The valence population of H in HGaO from density matrices under an energy cap

HGaO is linear, in the order H–Ga–O along z. It has Ga–H = 1.53 Å and Ga–O = 1.65 Å. Ĥ is the Coulomb Hamiltonian of 10 electrons (30 more are frozen) in 9 orbitals: 8σ² 9σ² 10σ² 4π⁴ of Hartree–Fock (RHF) in cc-pVDZ, and the 4 virtual combinations closest to the STO-3G space. Its rounded integrals define a finite-basis problem, not the continuum one. Energies are in mEh, with totals counted from E(RHF) = −1998.599 Eh. The Fock levels are 8σ −1130 (60% on O), 9σ −588 (54% on Ga), 10σ −446 (71% on O), 4π −400 (84% on O), 5π 176 (84% on Ga), 11σ 193 (50% on Ga) and 12σ 719 (62% on Ga). Percentages are uncertified weights of orbitals on atoms and, below, of vectors in excitations i → a of the RHF determinant (only the largest are listed).

ψ is the lowest of 1436 ¹A₁ states (in C₂v), and A is the valence population of H, the number of electrons in its atomic orbital. Operators are projected on these states. Atomic orbitals are the valence STO-3G functions, projected on the active orbitals and Löwdin-orthogonalized. Enclose ⟨A⟩ in ψ by semidefinite programs over the 570 elements of the one- and two-electron density matrices, given the electron number N, the spin S and an upper bound U on the energy. Bounds are rounded outwards. Widths are taken from the printed bounds; other table entries, intermediate steps and diagnostics use unrounded values.

The one-electron matrix of A has the rounded eigenvalues 0 (×8), 1. Filling the unrounded ones from either end with 5 pairs gives A₋ = 0 ≤ A ≤ A₊ = 2. Shell by shell, RHF gives 2×0.4002 (9σ) + 2×0.0981 (10σ) ≈ 0.997. Every state has ⟨O†O⟩ ≥ 0 for O ~ aa (D), a†a† (Q) and a†a (G), and ⟨O†O + OO†⟩ ≥ 0 for aaa (T1) and a†aa (T2). For O ~ a†a that keep its spin and spatial symmetry, the eigenstate ψ also obeys 12 Brillouin equations ⟨[Ĥ, O]⟩ = 0 (B) and, being the lowest, stability, ⟨[O†, [Ĥ, O]]⟩ ≥ 0 (St). So ⟨A⟩ lies between the extremes of A over all density matrices that pass these tests and have ⟨Ĥ⟩ ≤ U; no gap is needed. With U = −99.31, from full CI, verified dual solutions give these intervals, whose widths are in units of 0.0107, the distance from RHF's 0.9967 to the uncertified true 0.9860:
conditions | largest block | seconds | energy ≥ | ⟨A⟩ | width
D and occupations ≤ 2 | 21 | 0.89 | −4761 | [A₋, A₊] | 190
DQ | 21 | 1.5 | −878 | [0.02, 1.95] | 180
DQG | 33 | 3.3 | −113 | [0.80, 1.16] | 34
DQG + B | 33 | 2.6 | −113 | [0.942, 1.014] | 6.7
DQG + T1 + T2 | 245 | 120 | −100.11 | [0.942, 1.030] | 8.2
DQG + T1 + T2 + B | 245 | 110 | −100.11 | [0.978, 0.993] | 1.4

B removes 80% of the DQG width. It cannot raise the energy bound, since the relaxed set is closed under orbital rotations. T1 and T2 take the distance from that bound to U from 13.69 to 0.8, for which a square-root law predicts a width of 0.36×√(0.8/13.69) ≈ 0.087; it is 0.088. Keeping occupations between 0 and 2, DQG + B gives [0.92, 1.03] without D, [0.91, 1.05] without Q and [0.35, 1.61] without G.

On states of this N and S, with the squares O†O sorted by O's spin, the DQG certificates read, with rounded multipliers, A − 0.80 ⪰ 0.00659(U − Ĥ) + squares, whose mean in ψ includes 37% from singlet G, 21% from triplet G and 21% from singlet D; and 1.16 − A ⪰ 0.00662(U − Ĥ) + squares, whose mean in ψ includes 40% from singlet G, 23% from triplet G and 18% from singlet Q. DQG's extreme one-electron density matrices (uncertified) differ most in:
element | of A | at the minimum | in ψ | at the maximum
9σ–11σ | 0.346 | −0.183 | −0.028 | 0.098
10σ–11σ | 0.171 | −0.117 | −0.032 | 0.065
9σ–12σ | 0.285 | −0.055 | 0.009 | 0.077
10σ–12σ | 0.141 | 0.030 | 0.051 | 0.082
The minimum has |⟨[Ĥ, O]⟩| = 200 for the rotation of 9σ into 11σ, and a violated doublet T2 condition, led by a†(9σ) a(9σ) a(11σ). The maximum has |⟨[Ĥ, O]⟩| = 190 for the rotation of 9σ into 11σ, and a violated doublet T2 condition, led by a†(9σ) a(9σ) a(11σ).

Looser caps give these intervals, beside the extremes over genuine states under the same cap:
cap U | all ¹A₁ states (uncertified) | DQG | DQG + B | DQG + B + St
none | – | [A₋, A₊] | [A₋, A₊] | [0.00, A₊]
0 (RHF) | [0.50, 1.47] | [0.47, 1.50] | [0.83, 1.11] | [0.83, 1.11]
−88.1 (CISD) | [0.82, 1.15] | [0.73, 1.23] | [0.92, 1.03] | [0.92, 1.03]
−99.31 (full CI) | [0.981, 0.991] | [0.80, 1.16] | [0.942, 1.014] | [0.942, 1.014]

Under the RHF and CISD caps, DQG + B gives a narrower interval than perfect knowledge of which density matrices belong to states would. The RHF value, 0.9967, is first excluded by DQG + T1 + T2 + B, and that proves that correlation in this space lowers ⟨A⟩ by 0.003 to 0.019. The net charge on H, 1 − ⟨A⟩, lies in [0.007, 0.022].